The C4–C5 π bond order in 2-fluorophenol from energy bounds alone

2-Fluorophenol, C₆H₅FO, is the planar ring C(OH)–C(F)–CH–CH–CH–CH, numbered 1 to 6 in that order, with O7 on C1 and F8 on C2. The ring atoms lie on a circle in the yz plane, with z pointing from its centre to C1 and numbers increasing from +z towards +y, and outside bonds are radial (120° angles within substituents, O–H turned towards the next ring atom). It has C1–C2 = 1.40, C2–C3 = 1.39, C3–C4 = 1.40, C4–C5 = 1.40, C5–C6 = 1.40, C6–C1 = 1.40, C1–O7 = 1.35, C2–F8 = 1.35, O–H = 0.97 and C–H = 1.09 Å. Ĥ is the Coulomb Hamiltonian of 10 π electrons (48 more are frozen) in 8 orbitals: π₁² π₂² π₃² π₄² π₅² of Hartree–Fock (RHF) in cc-pVDZ, and the 3 virtual π combinations closest to the STO-3G space. Its rounded integrals define a finite-basis problem, not the continuum one. Energies are in mEh, with totals counted from E(RHF) = −404.436 Eh. The Fock levels are π₁ −701 (83% on F8), π₂ −591 (63% on O7), π₃ −486 (21% on C4), π₄ −346, π₅ −319 (30% on C4), π₆ 224 (27% on C3), π₇ 234 (34% on C1) and π₈ 453. Percentages are uncertified weights of orbitals on atoms and, below, of vectors in excitations i → a of the RHF determinant (only the largest are listed).

ψ is the lowest of 1176 ¹A′ states (in Cs), and A is the C4–C5 π bond order, ½(u†v + v†u) summed over spin, for their atomic p_x orbitals u and v. Operators are projected on these states. Atomic orbitals are the valence STO-3G functions, projected on the active orbitals and Löwdin-orthogonalized. Enclose ⟨A⟩ in ψ from the concavity of the lowest energy of Ĥ + λA, using a sharp floor under the second level and these trial states, found anew at each λ in fixed orbitals: configuration interaction truncated by excitation rank. Bounds are rounded outwards. Widths are taken from the printed bounds; other table entries, intermediate steps and diagnostics use unrounded values.

As exceptions, the worked example's bounds on ⟨A⟩, its δ, each λ* and ratios quoted in the text come from the printed numbers. The Ritz bound U is rounded up, and Temple's L down.

Shell by shell, RHF gives 2×0.0008 (π₁) + 2×0.0088 (π₂) + 2×0.1963 (π₃) − 2×0.0302 (π₄) + 2×0.1576 (π₅) ≈ 0.67. A's spectrum lies between A₋ = −1 and A₊ = 1. With ψ as a trial state, the lowest ¹A′ level of Ĥ + λ(A − 0.67) obeys E₀(λ) ≤ E₀(0) + λ(⟨A⟩ − 0.67). So ⟨A⟩ is enclosed by a Ritz bound U ≥ E₀(0) and Temple's L = E − σ²/(β − E) ≤ E₀(±λ), where E and σ are a trial state's mean energy and spread. β is the second level (at λ = 0, 44% π₅ → π₆) rounded down, and is proved by an untimed Cholesky factorization after lifting the lowest state. λ is in mEh.

CISDT (466 functions) has U = −64.1. At λ = 200, L = −97.14 − 78.219²/(113 + 97.14) ≈ −126.3, so ⟨A⟩ ≥ 0.67 + (−126.3 + 64.1)/200 ≈ 0.35. At λ = −200, L = −74.46 − 64.247²/(192 + 74.46) ≈ −90.0, so ⟨A⟩ ≤ 0.67 + (−64.1 + 90.0)/200 ≈ 0.80.
λ | E | σ | β | L | ⟨A⟩
−1000 | −253.8 | 81.3 | 19 | −278.0 | ≤ 0.89
−500 | −127.6 | 67.5 | 150 | −144.0 | ≤ 0.83
−200 | −74.5 | 64.2 | 192 | −90.0 | ≤ 0.80
−100 | −65.5 | 65.0 | 187 | −82.2 | ≤ 0.86
−50 | −63.7 | 65.9 | 180 | −81.5 | ≤ 1.02
0 | −64.1 | 67.3 | 170 | −83.5 | –
50 | −67.3 | 69.2 | 158 | −88.6 | ≥ 0.18
100 | −73.7 | 71.7 | 145 | −97.2 | ≥ 0.33
200 | −97.1 | 78.2 | 113 | −126.3 | ≥ 0.35
500 | −256.5 | 117 | −173 | −419.4 | ≥ −0.05
1000 | −928.0 | 206 | −799 | −1256.7 | ≥ −0.53

Summed over excited states, the uncertified curvature −E₀″(0) is χ = 2×0.276²/238 (44% π₅ → π₆) + 2×0.170²/375 (31% π₃ → π₆) + 2×0.102²/379 (22% π₅ → π₇) + 2×0.126²/790 (9.1% π₄ π₅² → π₆² π₇) + … ≈ 0.00111. If the uncertainty δ = U − L(0) = 19.4 and χ stayed constant, ±λ would give a width of 2δ/λ + χλ, which is least, 0.42, at λ* = √(38.8/0.00111) ≈ 190. Of the actual 0.45, rounding aside, about 51% comes from curvature, 42% from the errors of L and the rest from the error of U.

For each trial space, trying round λ in a range set by λ*, the excitation gap and A's spread, and with the width in units of 0.0365, the distance from RHF's 0.6663 to the uncertified true 0.6298:
trial | dimension | ms each | δ | λ* | best λ tried | lower | upper | width
RHF | 1 | <0.1 | 310 | 750 | 200, −500 | A₋ | A₊ | 55
CISD | 136 | 2 | 24 | 210 | ±200 | 0.29 | 0.84 | 15
CISDT | 466 | 15 | 19 | 190 | ±200 | 0.35 | 0.80 | 12
CISDTQ | 901 | 100 | 0.34 | 25 | ±20 | 0.600 | 0.657 | 1.6
CISDTQ5 | 1126 | 190 | 0.31 | 24 | ±20 | 0.601 | 0.656 | 1.5

From CISDT to CISDTQ5, δ shrinks 61-fold and the width 8.2-fold. The RHF value, 0.6663, is first excluded by CISDTQ, and CISDTQ5 proves that correlation in this space lowers ⟨A⟩ by 0.010 to 0.066. Of the uncertified shift, −0.0365, changes of occupation (chiefly π₄ −0.076, π₅ −0.073, π₆ +0.080, π₇ +0.077 and π₈ +0.032) supply −0.0331. The other −0.0034 is off-diagonal, A_pq times the density matrix, with its largest terms from π₃–π₅ (2×0.183×(−0.0101) ≈ −0.0037), π₂–π₅ (2×0.0417×0.0118 ≈ 0.00098) and π₂–π₃ (2×0.0424×(−0.00931) ≈ −0.00079).